The equation of state of the spinless t–V model on a chain with triangles, four-rings and four sites per cell

Spinless fermions move on an infinite one-dimensional lattice with sites A, B, C and D in each cell. Each cell's bonds, with the far end's cell offset in brackets, are of five types:
  α: A–B
  β: A–C, A–C(1)
  γ: B–D, B–D(1)
  δ: C–D
  ζ: B–B(1)
Coordination numbers are 3 for A, C and D, and 5 for B.

  H = Σ_bonds [−t T_ij + V n_i n_j],

with T_ij = c†_i c_j + h.c. and n_i = c†_i c_i. Here t = 1 and V = −0.5. Let e(n) be the ground-state energy per site at n fermions per site. What do bounds on it prove about the chemical potential, the charge gap at n = 1/2 and phase separation?

Bounds are rounded outwards (lower ones down, upper ones up), and the lines' intercepts down. Percentages come from the printed numbers.

Lower bounds come from Anderson's argument. In a symmetry-averaged state equivalent terms have equal means, so one cell of H − μ Σ n_i has the same mean as any cluster operator h with the same total coefficient for each type of term. That mean is at least the lowest level of h over all particle numbers. The coefficients are optimized on the sites A0 B0 A1 B1 C1 D1, and then on A0 B0 A1 B1 C1 D1 A2 B2 C2 D2 B3 C3 D3, in 3 s a point. Sites are named by position, so B1 is site B of cell 1. Upper bounds are from matrix-product states of bond dimension up to 56. The gap between the two is given relative to the energy that the upper bound gains over uncorrelated sites, filled at random.

At n = 1/2, with sites numbered from 1 as listed, the coefficients on six sites, at μ = −0.39, round to
  h = −(T_12 + T_34)/2 − 2(T_15 + T_35)/2 − 2(T_26 + T_46)/2 − T_56 − T_24 − 0.5(n_1 n_2 + n_3 n_4)/2 − (n_1 n_5 + n_3 n_5)/2 − (n_2 n_6 + n_4 n_6)/2 − 0.5 n_5 n_6 − 0.5 n_2 n_4 + 0.39(n_1 + n_3)/2 + 0.39(n_2 + n_4)/2 + 0.39 n_5 + 0.39 n_6.
With 0, 1, 2, … fermions the lowest levels are about 0.00, −2.20, −3.06, −3.484, −3.485, −3.04, −1.94. The proved minimum gives e ≥ [−3.4849 − 0.39 × 2]/4 ≥ −1.0663. A separate certificate, not shown, has less rounded coefficients, and its own minimum over all particle numbers gives −1.0661.

The table's other lower bounds, including all those on 13 sites, come from separate certificates that are not shown. Unless stated otherwise, what follows uses the better lower bound in each row. Each certificate holds at every density, as a line of slope μ below e(n).
n | lower bound, 6 sites | lower bound, 13 sites | upper bound | uncorrelated sites | gap | the better bound's line
1/8 | −0.4724 | −0.4242 | −0.4125 | −0.0137 | 2.9% | −0.0921 − 2.657n
1/4 | −0.7475 | −0.6712 | −0.6529 | −0.0547 | 3.1% | −0.2327 − 1.754n
3/8 | −0.9357 | −0.8558 | −0.8317 | −0.1230 | 3.4% | −0.4246 − 1.15n
1/2 | −1.0661 | −0.9670 | −0.9460 | −0.2188 | 2.9% | −0.6305 − 0.673n
7/12 | −1.0987 | −1.0174 | −0.9955 | −0.2977 | 3.1% | −0.6989 − 0.546n
5/8 | −1.1150 | −1.0386 | −1.0177 | −0.3418 | 3.1% | −0.7386 − 0.48n
3/4 | −1.1043 | −1.0763 | −1.0711 | −0.4922 | 0.90% | −1.2766 + 0.267n
5/6 | −1.0562 | −1.0326 | −1.0264 | −0.6076 | 1.5% | −1.5885 + 0.667n
7/8 | −1.0109 | −1.0008 | −0.9968 | −0.6699 | 1.2% | −1.7131 + 0.814n
Exactly, e(0) = 0 and e(1) = −0.875.

Since e is convex, its slopes on either side of n lie between those of any chords to a lower and a higher density. The best chords give:
  n = 1/8: μ ≥ (−0.4242 − 0)/0.125 ≥ −3.40 and μ ≤ (−0.6529 + 0.4242)/0.125 ≤ −1.82
  n = 1/4: μ ≥ (−0.6712 + 0.4125)/0.125 ≥ −2.07 and μ ≤ (−0.8317 + 0.6712)/0.125 ≤ −1.28
  n = 3/8: μ ≥ (−0.8558 + 0.6529)/0.125 ≥ −1.63 and μ ≤ (−0.9460 + 0.8558)/0.125 ≤ −0.72
  n = 1/2: μ ≥ (−0.9670 + 0.8317)/0.125 ≥ −1.09 and μ ≤ (−1.0711 + 0.9670)/0.25 ≤ −0.41
  n = 7/12: μ ≥ (−1.0174 + 0.9460)/(1/12) ≥ −0.86 and μ ≤ (−1.0711 + 1.0174)/(1/6) ≤ −0.32
  n = 5/8: μ ≥ (−1.0386 + 0.9460)/0.125 ≥ −0.75 and μ ≤ (−1.0711 + 1.0386)/0.125 ≤ −0.26
  n = 3/4: μ ≥ (−1.0763 + 1.0177)/0.125 ≥ −0.47 and μ ≤ (−1.0264 + 1.0763)/(1/12) ≤ 0.60
  n = 5/6: μ ≥ (−1.0326 + 1.0711)/(1/12) ≥ 0.46 and μ ≤ (−0.9968 + 1.0326)/(1/24) ≤ 0.86
  n = 7/8: μ ≥ (−1.0008 + 1.0264)/(1/24) ≥ 0.61 and μ ≤ (−0.875 + 1.0008)/0.125 ≤ 1.01
The charge gap at n = 1/2, the jump of the slope, is at most −0.41 + 1.09 = 0.68. Chords cannot show that it is positive.

If two densities coexist, e is linear between them. That rules out these pairs, and any that enclose them:
  0 and 1/4: mixed with weights 1/2 and 1/2, they have energy at least −0.3356, but e(1/8) ≤ −0.4125;
  1/8 and 3/8: mixed with weights 1/2 and 1/2, they have energy at least −0.6400, but e(1/4) ≤ −0.6529;
  1/4 and 1/2: mixed with weights 1/2 and 1/2, they have energy at least −0.8191, but e(3/8) ≤ −0.8317;
  3/8 and 3/4: mixed with weights 4/9 and 5/9, they have energy at least −0.9783, but e(7/12) ≤ −0.9955;
  5/8 and 5/6: mixed with weights 2/5 and 3/5, they have energy at least −1.0350, but e(3/4) ≤ −1.0711;
  3/4 and 7/8: mixed with weights 1/3 and 2/3, they have energy at least −1.0260, but e(5/6) ≤ −1.0264;
  5/6 and 1: mixed with weights 3/4 and 1/4, they have energy at least −0.9932, but e(7/8) ≤ −0.9968.

At a given μ the density minimizes e − μn. A line a + sn and a trial value Φ of e − μn then require a + (s − μ)n ≤ Φ.
  At μ = −2 the state with n = 1/8 reaches −0.1625, so n ≥ (−0.1625 + 0.0921)/(−2.657 + 2) ≥ 0.10 and n ≤ (−0.1625 + 0.2327)/(−1.754 + 2) ≤ 0.29.
  At μ = −1.3 the state with n = 3/8 reaches −0.3442, so n ≥ (−0.3442 + 0.2327)/(−1.754 + 1.3) ≥ 0.24 and n ≤ (−0.3442 + 0.6305)/(−0.673 + 1.3) ≤ 0.46.
  At μ = −0.6 the state with n = 1/2 reaches −0.6460, so n ≥ (−0.6460 + 0.4246)/(−1.15 + 0.6) ≥ 0.40 and n ≤ (−0.6460 + 1.2766)/(0.267 + 0.6) ≤ 0.73.
  At μ = 0.1 the state with n = 3/4 reaches −1.1461, so n ≥ (−1.1461 + 0.7386)/(−0.48 − 0.1) ≥ 0.70 and n ≤ (−1.1461 + 1.5885)/(0.667 − 0.1) ≤ 0.79.